Weighted clusters for the transverse-field Ising ferromagnet on a 3/8-depleted simple cubic lattice, J = (−0.5, −0.4, −1, −0.5), h = 1

Spins 1/2 with Pauli matrices X, Y, Z sit on an infinite simple cubic lattice with 3/8 of its sites removed. Its 3D cell has five sites (A1, A2, B, C1, C2), and B(−1,0,0) is B shifted by (−1,0,0) cells. Each cell's eight bonds form four symmetry classes:
class 1, J₁ = −0.5: A1–B, A1–B(−1,0,0), A2–B, A2–B(−1,0,0) (making one-dimensional strands)
class 2, J₂ = −0.4: A1–C1, A2–C2 (making dimers)
class 3, J₃ = −1: A1–A2(0,−1,0) (making dimers)
class 4, J₄ = −0.5: C1–C2(0,0,−1) (making dimers)
H = Σ J ZᵢZⱼ − h Σ Xᵢ counts each bond once, with h = 1. Bound the ground-state energy per site, e.

Bounds are rounded outwards (lower ones down, upper ones up). Unless stated otherwise, gaps and percentages come from the printed numbers.

Let z₁, z₂, z₃, z₄ be the means of ⟨ZZ⟩ over each class and x(A), x(B), x(C) those of ⟨X⟩ over each letter's sites. Then e = −0.4 z₁ − 0.16 z₂ − 0.2 z₃ − 0.1 z₄ − 0.4 x(A) − 0.2 x(B) − 0.4 x(C). A site's X term anticommutes with its half of its bonds, of norm 1.2 at an A site, 1 at a B site and 0.45 at a C site. Their squares add, so e ≥ −(2/5)√(1² + 1.2²) − (1/5)√(1² + 1²) − (2/5)√(1² + 0.45²) ≥ −1.3463.

Any state bounds e from above. These repeat a unit along the given cell vectors, perhaps with commuting or disjoint gates on top, so that interval arithmetic can evaluate them on the infinite lattice.
optimized unit | repeated by | e ≤
five unentangled spins | (1,0,0) (0,1,0) (0,0,1) | −1.1919
five spins with 8 commuting gates exp(−iθSᶻSᶻ), one a bond, in local axes | (1,0,0) (0,1,0) (0,0,1) | −1.2036
one 15-site cluster | (2,1,0) (1,−1,0) (0,1,1) | −1.2022
one 15-site cluster joined by three 4-site and one 3-site gate | (2,−1,0) (1,1,0) (0,0,1) | −1.2040

For Anderson's cluster bound, spread one cell's total couplings, −2 for z₁, −0.8 for z₂, −1 for z₃, −0.5 for z₄, −2 for x(A), −1 for x(B) and −2 for x(C), over the matching terms in a cluster, to make an operator W. Averaged over its symmetry copies, ⟨W⟩ = 5e in the ground state, so e ≥ λ/5 for its lowest eigenvalue λ. The weights can be tuned, and other terms added with weights that cancel over equivalent places, since neither changes that average. These are five of 35 clusters tried with tuned weights, each the best trade-off of bound and simplicity in its size range, except III, picked as a weaker contrast:
I, A1 with its four neighbours and three further sites: A1, A2(0,−1,0), C1, C2(0,0,−1), B, B(−1,0,0), A1(1,0,0), A1(−1,0,0)
II, A1 with its four neighbours and five further sites: A1, A2(0,−1,0), C1, C2(0,0,−1), B, B(−1,0,0), A1(1,0,0), A1(−1,0,0), B(0,−1,0), B(−1,−1,0)
III, a class-1 square with two of its eight neighbours and four further sites: A1, B, A2, B(−1,0,0), A1(0,1,0), A2(0,−1,0), C1(0,1,0), C2(0,−1,0), C1(0,−1,1), C2(0,1,−1)
IV, A1 with its four neighbours and six further sites: A1, A2(0,−1,0), C1, B, B(−1,0,0), A2, C2(0,0,−1), A1(1,0,0), A1(−1,0,0), B(0,−1,0), B(−1,−1,0)
V, A1 with its four neighbours and eight further sites: A1, A2(0,−1,0), C1, B, B(−1,0,0), A2, C2(0,0,−1), A1(1,0,0), A1(−1,0,0), B(0,−1,0), B(−1,−1,0), A2(1,−1,0), A2(−1,−1,0)

The table has certified lower bounds on e, with the number of free weights in brackets. The gap is from a row's best bound to the best trial state's energy, relative to that energy's magnitude, 1.2040.
cluster | sites | bonds by class | equal weights | tuned weights | added pair terms | added three-site terms | gap | seconds
I | 8 | 4+1+1+1 | −1.2666 | −1.2148 (4) | −1.2148 (6) | −1.2148 (8) | 0.90% | 0.3
II | 10 | 6+1+1+1 | −1.2750 | −1.2105 (6) | −1.2090 (19) | −1.2089 (75) | 0.41% | 6
III | 10 | 4+2+2+2 | −1.2389 | −1.2180 (2) | none free | none free | 1.2% | 0.7
IV | 11 | 8+1+1+1 | −1.2798 | −1.2094 (8) | −1.2076 (23) | not run | 0.30% | 3
V | 13 | 10+1+3+1 | −1.2343 | −1.2086 (11) | −1.2066 (48) | not run | 0.22% | 35
On V, tuned weights close 85% of the gap from −1.2343 and added pair terms 6.6%. The 8 sites of I beat the 10 of III by 0.0032.

Number the sites of II from 1 to 10. Each row's terms share its weight evenly.
for | terms | equal weight | mean in a ground state of that W | tuned weight
z₁ | 1–5, 1–6 | −2/3 | 0.751 | −1.21
z₁ | 2–9, 2–10 | −2/3 | 0.699 | −0.56
z₁ | 5–7, 6–8 | −2/3 | 0.473 | −0.23
z₂ | 1–3 | −0.8 | 0.613 | −0.8
z₃ | 1–2 | −1 | 0.882 | −1
z₄ | 3–4 | −0.5 | 0.304 | −0.5
x(A) | 1 | −0.5 | 0.322 | −1.21
x(A) | 2 | −0.5 | 0.384 | −0.71
x(A) | 7, 8 | −1 | 0.875 | −0.08
x(B) | 5, 6 | −0.5 | 0.586 | −0.73
x(B) | 9, 10 | −0.5 | 0.679 | −0.27
x(C) | 3 | −1 | 0.763 | −1.66
x(C) | 4 | −1 | 0.945 | −0.34
Equal weights let x(A) be 0.322 on site 1 but 0.875 on the equivalent site 7. Tuning gives these two terms the weights −1.2 and −0.040, and both means become 0.536 in a mixture of the tuned W's lowest states. With these rounded weights, interval Cholesky factorization proves W ≥ −6.0524, so e ≥ −1.2105.

That optimum still tells apart operators that the lattice makes equivalent. Added terms equalize the sets (a) and (b) in turn, each the best of up to four tried, using four of the 13 further free weights.
set | added terms | mean just before its turn | weight
(a) | Z₁Z₉, Z₁Z₁₀ | 0.667 | −0.83
(a) | Z₂Z₅, Z₂Z₆ | 0.683 | 0.72
(a) | Z₇Z₉, Z₈Z₁₀ | 0.696 | 0.11
(b) | Y₁Y₉, Y₁Y₁₀ | −0.034 | −0.18
(b) | Y₂Y₅, Y₂Y₆ | −0.014 | 0.16
(b) | Y₇Y₉, Y₈Y₁₀ | −0.007 | 0.02
The 13 earlier weights are now −1.82, 0.08, −0.26, −0.8, −1, −0.5, −1.91, −0.05, −0.04, −0.68, −0.32, −1.65, −0.35. With this rounding, W ≥ −6.0464, so e ≥ −1.2093, a gain of 0.0012. With unrounded weights, the two steps bring 67% and 33% of the gain. The table's −1.2090 comes from a separate certificate, with all 19 free weights tuned to seven decimals.

The best lower bound is the table's entry for V with added pair terms, whose certificate isn't printed. So −1.2066 ≤ e ≤ −1.2040, which is 0.0121 to 0.0147 below the unentangled state's −1.1919. Quantum Monte Carlo on 1280 sites at temperature 1/10 gives an uncertified −1.2042 ± 0.0003.
uncertified mean | optimum of cluster V | best trial state | difference × coefficient in e
z₁ | 0.7226 | 0.7464 | −0.0095
z₂ | 0.4251 | 0.4294 | −0.0007
z₃ | 0.7560 | 0.7735 | −0.0035
z₄ | 0.3624 | 0.3649 | −0.0003
x(A) | 0.5146 | 0.4917 | 0.0092
x(B) | 0.5447 | 0.5148 | 0.0060
x(C) | 0.8682 | 0.8650 | 0.0013
The last column adds up to 0.0025, which differs from cluster V's gap of 0.0026 owing to rounding.

Retuning cluster IV, without added terms, at other values of h gives these bounds, beside some of its uncertified means:
h | e ≥ | x(A) | x(B) | x(C)
0.25 | −0.8824 | 0.11 | 0.12 | 0.28
0.5 | −0.9498 | 0.22 | 0.25 | 0.55
0.75 | −1.0601 | 0.36 | 0.39 | 0.75
1.25 | −1.3958 | 0.72 | 0.76 | 0.93
1.5 | −1.6105 | 0.84 | 0.88 | 0.96
2 | −2.0760 | 0.93 | 0.95 | 0.98
Used as a trial state at another h, the original ground state has energy e + (−0.4 x(A) − 0.2 x(B) − 0.4 x(C))(h − 1), which can't be below that row's bound. Since e ≤ −1.2040, h = 1.25 gives 0.4 x(A) + 0.2 x(B) + 0.4 x(C) ≤ (−1.3958 + 1.2040)/(−0.25) ≤ 0.768 and h = 0.75 gives 0.4 x(A) + 0.2 x(B) + 0.4 x(C) ≥ (−1.0601 + 1.2040)/0.25 ≥ 0.575.